One electron on the bare nuclei of C₅H₆S (SMILES Cc1cccs1)

The 12 nuclei of C₅H₆S are fixed by this idealized Z-matrix, in bohr and degrees:
C1
C2 C1 2.8
C3 C2 2.6 C1 129
C4 C3 2.7 C2 112 C1 180
C5 C4 2.6 C3 112 C2 0
S6 C5 3.25 C4 112 C3 0
H7 C1 2.05 C2 111 C3 −120
H8 C1 2.05 C2 111 C3 0
H9 C1 2.05 C2 111 C3 120
H10 C3 2.05 C2 123 C1 0
H11 C4 2.05 C3 125 C2 180
H12 C5 2.05 C4 128 C3 180
One nonrelativistic electron in ℝ³ has H = −½Δ − Σ Zᵢ/rᵢ in atomic units. We enclose the deepest levels of this ion, C₅H₆S⁵¹⁺.

Bounds are rounded outwards (lower ones down, upper ones up). Percentages come from the printed numbers.

Near a nucleus Z, the other 11 attract by Φ + U₁ + U₂ + …, where the multipole Uₗ has the angular mean square (Mₗrˡ)²/(2l+1), so M₁ is the field. Its 1s level should be near e = −Z²/2 − Φ. Distances are shown rounded, but all sums use them unrounded.
S6: Φ = 6/5.19 + 6/3.23 + 2×6/4.86 + 6/3.25 + 2×1/5.67 + 1/6.96 + 1/6.83 + 1/6.84 + 1/4.63 ≈ 8.334, so e ≈ −136.334. The fields, 0.58 from C2, 0.57 from C5, 0.25 from C3, 0.25 from C4 and 7 more, combine to M₁ = 1.44; M₂ = 0.266 and M₃ = 0.085.

Cutting space into disjoint balls and their exterior, with Neumann conditions, lowers every level. For a nucleus alone in a ball of radius d, the slopes of hydrogen's regular s and p solutions at Zd give floors, in units of Z²: S (d = 0.9) has its first two levels above −0.501×256 and −0.127×256; C (d = 0.7) has no level under −0.522×36; H (d = 0.6) has no level under −2.557. In S6's ball the others attract by at most Σ Z/(distance − 0.9) ≈ 6/4.29 + 6/2.33 + 2×6/3.96 + 6/2.35 + 2×1/4.77 + 1/6.06 + 1/5.93 + 1/5.94 + 1/3.73, which rounds up to 10.8. The exterior's potential is harmonic, so it is lowest on some ball's surface. For each ball, here are that attraction, the floors under its first two levels, and the floor under the potential on its surface.
ball | others | first | second | surface
C1 | 12.4 | −31.2 | – | −21.0
C2 | 17.1 | −35.9 | – | −25.7
C3 | 14.9 | −33.7 | – | −23.5
C4 | 14.3 | −33.1 | – | −22.9
C5 | 15.1 | −33.9 | – | −23.7
S6 | 10.8 | −139.1 | −43.4 | −28.6
H10 (the worst H) | 13.3 | −15.9 | – | −15.0
So at most one level lies under ρ = −43.4, set by S6's second level, and the ground energy is at least −139.1, against −1352 for the united atom. The balls tried give no ρ a full hartree above the 1s levels of C, so those aren't enclosed.

With that count, Temple's lower bound lies about σ²/(−43.4 − e) under the energy of a trial function with variance σ². A plain 1s has σ² ≈ M₁²/Z² + 9M₂²/2Z⁴ + 45M₃²/Z⁶. The factor 1 + Σ Uₗ(1/(lZ²) + r/((l+1)Z)), over l ≤ L, cancels those multipoles and gains about 9M₁²/4Z⁴ + 15M₂²/2Z⁶ + 525M₃²/8Z⁸.
S6: σ² ≈ 1.44²/256 + 0.266²/14564 + 0.085²/372827 ≈ 0.0081, and with every remainder bounded it is at most 0.0081, costing 0.0081/92.9 = 8.7×10⁻⁵. Polarizing gains 7.1×10⁻⁵ + 3.2×10⁻⁸ + 1.1×10⁻¹⁰, and leaves σ² ≤ 5.3×10⁻⁶, 5.7×10⁻⁸, 3.7×10⁻⁸ for L = 1, 2, 3.

Temple's and Ritz's bounds take 0.1 s of interval arithmetic. The table has the level's enclosure without polarization, its widths before rounding as L grows, and the best enclosure.
level | near | L=0 | widths at L=1, 2, 3 | best | width/Φ
1 | S6 | [−136.334362, −136.334274] | 6×10⁻⁸, 6×10⁻¹⁰, 3×10⁻¹⁰ | [−136.334345072, −136.334345071] | 1×10⁻⁸%

To more digits S6's e is in [−136.3342741, −136.3342740], so level 1 lies between 7.09×10⁻⁵ and 7.11×10⁻⁵ below it. The balls' −139.1 was 2.0% too low.